The muonic molecule ppμ with rounded masses: a lower bound from the local energy, built term by term

Particles 1, 2 and 3 move with masses 9, 9 and 1 and charges 1, 1 and −1, and their centre of mass is at rest. The distances of 1 and 2 from 3 are a and b, and from each other u. Throughout, ∇² stands for Σ∇ᵢ²/mᵢ and ∇f·∇g for Σ∇ᵢf·∇ᵢg/mᵢ, summed over the moving particles. E is the ground-state energy. In units with ħ = 1, in which the Coulomb energy of unit charges at unit distance is 1,
  H = −∇²/2 + V, with V = −1/a − 1/b + 1/u.
A large variational calculation gives E ≈ −0.495249 (computed), and the continuum starts at −0.45. The task is to prove a lower bound without a basis set.

The configurations are |a − b| ≤ u ≤ a + b. The cosines of the triangle's angles at 1, 2 and 3 are c₁ = (a² + u² − b²)/(2au), c₂ = (b² + u² − a²)/(2bu) and c = (a² + b² − u²)/(2ab). The lowest state is unique and has no nodes, so it is a function of a, b and u that is symmetric in a and b. With Δ = ∇²,
  |∇a|² = 10/9, |∇b|² = 10/9, |∇u|² = 2/9, ∇a·∇b = c, ∇a·∇u = c₁/9, ∇b·∇u = c₂/9, Δa = 20/(9a), Δb = 20/(9b), Δu = 4/(9u).

The local energy of φ = exp(−S) is
  W = Hφ/φ = V + ΔS/2 − |∇S|²/2.
For any state ψ of this form, integration by parts gives ⟨ψ|H − W|ψ⟩ = ∫|∇ψ − ψ∇φ/φ|²/2 ≥ 0, so E ≥ inf W (Barta's inequality). Here S must be finite inside the region. It may have cusps, but no kink across a surface, which would add a delta function to W. W is concave in the coefficients of S, so optimizing them is a convex problem with one constraint for each configuration, and only a few constraints are active. Adding a multiple of f to S changes W at the rate Δf/2 − ∇S·∇f. It can raise the best bound by at most its coefficient times the sum of these rates, weighted by the active constraints' Lagrange multipliers. Limits are for ε → 0⁺. Where W diverges, the constraint is that its leading coefficient is not negative, and the rates are those of that coefficient. The rates use the printed coefficients. Multipliers and optimized values are only computed. The multipliers add up to 1, apart from those where W diverges, and negligible ones are left out. “Proved” means that W ≥ the bound, with its denominators cleared, was verified rigorously for all configurations by Bernstein subdivision. Proved bounds are rounded down, and the gaps and their percentages come from the bounds and E as printed.

Start with S = α(a + b) + βu, for which
  W = (10α − 9)/(9a) + (10α − 9)/(9b) + (2β + 9)/(9u) − 10α²/9 − β²/9 − α²c − αβc₁/9 − αβc₂/9.
With β = 0 and α = 0.9, E ≥ −1.71 is proved, which leaves a gap of 1.2 to the computed E.
At the optimum, the active constraints are:
  (1) a = 1/ε + 2, b = 2, u = 1/ε (particle 1 far away, in line on the same side of 3): W → −19α²/9 − β²/9 + 5α/9 − 1/2, multiplier 1
  (2) a = 2 + ε, b = ε, u = 2 (particle 2 at 3, in line on the same side of 3): εW → 10α/9 − 1, multiplier 2.9
Constraint (1) lies on a = 1/ε + b, u = 1/ε, where
  W → (10α − 9)/(9b) − 19α²/9 − β²/9.

Each new term comes from a scan of simple ones, with constants sized from the variational wave function. Every candidate in turn is added, with all the coefficients roughly optimized, and one is picked by how much of the gap it closes, with a penalty for a long Δf. The other candidates shown are sampled afterwards, favouring those that gain, but leaving out any that beat it or nearly tie. Pairs of the candidates shown are tried too, though some may be skipped. A pair is kept only if it looks clearly better than those tried that include the term picked and have no tiny coefficient. The search also tries dropping a term that it added earlier, or changing any constant in it. These tries are reported only when they are adopted.

Round 1. About 40 candidates are tried for a term γf, including these:
  f = u²/(20 + a + b)², Δf = 4/(3(20 + a + b)²) − 40u²/(9a(20 + a + b)³) − 40u²/(9b(20 + a + b)³) − 8u(c₁ + c₂)/(9(20 + a + b)³) + 4u²(10 + 9c)/(3(20 + a + b)⁴).
  f = ln(2 + a) + ln(2 + b), Δf = 20/(9a(2 + a)) − 10/(9(2 + a)²) + 20/(9b(2 + b)) − 10/(9(2 + b)²).
  f = (a − u)²/(2 + a + u)² + (b − u)²/(2 + b + u)².
  f = ln(20 + a + b + u), Δf = 20/(9a(20 + a + b + u)) + 20/(9b(20 + a + b + u)) + 4/(9u(20 + a + b + u)) − 2(11 + 9c + c₁ + c₂)/(9(20 + a + b + u)²).
With all the coefficients optimized again:
  f | rates at (1), (2) | weighted sum | best γ | bound
  u²/(20 + a + b)² | 0, −0.00083 | −0.0024 | no gain (meaning under about 1% of what is left to gain)
  ln(2 + a) + ln(2 + b) | −0.37, 0.56 | 1.3 | 2.7 | −0.91
  (a − u)²/(2 + a + u)² + (b − u)²/(2 + b + u)² | 0, −0.42 | −1.2 | no gain
  ln(20 + a + b + u) | 0, 0.046 | 0.13 | no gain
Keep ln(2 + a) + ln(2 + b), so that S = α(a + b) + βu + γ(ln(2 + a) + ln(2 + b)).
With γ = 2.7, β = 0.5 and α = −0.16, E ≥ −0.92 is proved, which leaves a gap of 0.42.
At the optimum, the active constraints are:
  (1) a = 2.79, b = 0.52, u = 2.27 (in line on the same side of 3): multiplier 0.85
  (2) a = 1/ε + 0.635, b = 0.635, u = 1/ε + 1.27 (particle 1 far away, in line on opposite sides of 3): multiplier 0.15
Constraint (1) lies on a = b + ℓ, u = ℓ for some ℓ, where
  W = (10α − 9)/(9b) + (2β + 9)/(9ℓ) + 10γ/(9b(2 + b)) − 5γ/(9(2 + b)²) + 10γ/(9(2 + b + ℓ)(b + ℓ)) − 5γ/(9(2 + b + ℓ)²) + (10α − 9)/(9(b + ℓ)) − (β − 0.5γ/(2 + b) + 0.5γ/(2 + b + ℓ))²/9 − 19(2α + γ/(2 + b) + γ/(2 + b + ℓ))²/36.

Round 2. About 35 candidates are tried for a term δf, including these:
  f = u²/(10 + u), Δf = 4/(3(10 + u)) − 4u/(3(10 + u)²) + 4u²/(9(10 + u)³).
  f = (b − u)/(2 + a) + (a − u)/(2 + b).
  f = b/(5 + a + u) + a/(5 + b + u).
One more from the sample is left out, because its weighted sum of rates is unreliable.
With all the coefficients optimized again:
  f | rates at (1), (2) | weighted sum | best δ | bound
  u²/(10 + u) | 0.027, −0.19 | −0.0056 | no gain
  (b − u)/(2 + a) + (a − u)/(2 + b) | −0.60, 0.62 | −0.42 | −0.77 | −0.67
  b/(5 + a + u) + a/(5 + b + u) | −0.11, 0 | −0.094 | −3.1 | −0.72
Keep (b − u)/(2 + a) + (a − u)/(2 + b), so that S = α(a + b) + βu + γ(ln(2 + a) + ln(2 + b)) + δ((b − u)/(2 + a) + (a − u)/(2 + b)).
With δ = −0.8, γ = 2, β = −0.2 and α = 0.3, E ≥ −0.674 is proved, which leaves a gap of 0.18.
At the optimum, the active constraints are:
  (1) a = 5, b = 1.1, u = 3.9 (in line on the same side of 3): multiplier 0.64
  (2) a = 1/ε + 0.675, b = 0.675, u = 1/ε + 1.35 (particle 1 far away, in line on opposite sides of 3): multiplier 0.36
  (3) a = ε + ε², b = ε², u = ε (both at 3, in line on the same side of 3): ε²W → 10α/9 + 5γ/9 + 5δ/9 − 1, multiplier 0.26
Constraint (2) lies on a = 1/ε + 0.5ℓ, b = 0.5ℓ, u = 1/ε + ℓ for some ℓ, where
  W → 2(10α − 9)/(9ℓ) + 20γ/(9ℓ(2 + 0.5ℓ)) + 5(4δ − γ)/(9(2 + 0.5ℓ)²) − 5δℓ/(9(2 + 0.5ℓ)³) − (α + β + 0.5γ/(2 + 0.5ℓ) − 0.5δ/(2 + 0.5ℓ) + 0.25δℓ/(2 + 0.5ℓ)²)²/9 − 19(γ/(2 + 0.5ℓ) − δ/(2 + 0.5ℓ) + 0.5δℓ/(2 + 0.5ℓ)²)²/36.

Round 3. About 35 candidates are tried for a term ηf, including these:
  f = u²/(5 + a + b), Δf = 4/(3(5 + a + b)) − 20u²/(9a(5 + a + b)²) − 20u²/(9b(5 + a + b)²) − 4u(c₁ + c₂)/(9(5 + a + b)²) + 4u²(10 + 9c)/(9(5 + a + b)³).
  f = a²/(10 + a) + b²/(10 + b), Δf = 20/(3(10 + a)) − 20a/(3(10 + a)²) + 20a²/(9(10 + a)³) + 20/(3(10 + b)) − 20b/(3(10 + b)²) + 20b²/(9(10 + b)³).
  f = (b − u)²/(1 + a)² + (a − u)²/(1 + b)².
  f = ln(1 + a) + ln(1 + b), Δf = 20/(9a(1 + a)) − 10/(9(1 + a)²) + 20/(9b(1 + b)) − 10/(9(1 + b)²).
  f = (b − u)/(1 + a) + (a − u)/(1 + b).
  f = u²/(10 + u).
One more from the sample is left out, because its weighted sum of rates is unreliable.
With all the coefficients optimized again:
  f | rates at (1), (2), (3) | weighted sum | best η | bound
  u²/(5 + a + b) | 0.29, −1.8, 0 | −0.46 | −0.11 | −0.641
  a²/(10 + a) + b²/(10 + b) | −0.51, 1.1, 0 | 0.070 | 0.22 | −0.657
  (b − u)²/(1 + a)² + (a − u)²/(1 + b)² | −0.31, −0.68, 0 | −0.44 | −0.083 | −0.640
  ln(1 + a) + ln(1 + b) | −0.446, 0.134, 1.11 | 0.051 | 0.22 | −0.659
  (b − u)/(1 + a) + (a − u)/(1 + b) | −0.77, 1.0, 1.1 | 0.15 | 0.51 | −0.617
  u²/(10 + u) | 0.052, −0.13, 0 | −0.014 | −0.83 | −0.658
Keep (b − u)/(1 + a) + (a − u)/(1 + b), so that S = α(a + b) + βu + γ(ln(2 + a) + ln(2 + b)) + δ((b − u)/(2 + a) + (a − u)/(2 + b)) + η((b − u)/(1 + a) + (a − u)/(1 + b)).
With η = 0.5, δ = −1.77, γ = 1.9, β = −0.3 and α = 0.38, E ≥ −0.62 is proved, which leaves a gap of 0.12.
The search went further, but those steps are left out, as each gained little or was not proved.

In all, S = 0.38(a + b) − 0.3u + 1.9(ln(2 + a) + ln(2 + b)) − 1.77((b − u)/(2 + a) + (a − u)/(2 + b)) + 0.5((b − u)/(1 + a) + (a − u)/(1 + b))
gives E ≥ −0.62. The gap is 10% of the first one, and 280% of the binding energy. Optimized, all the terms give −0.617, and leaving out one that was added earlier would give:
  without ln(2 + a) + ln(2 + b): −1.71
  without (b − u)/(2 + a) + (a − u)/(2 + b): −0.73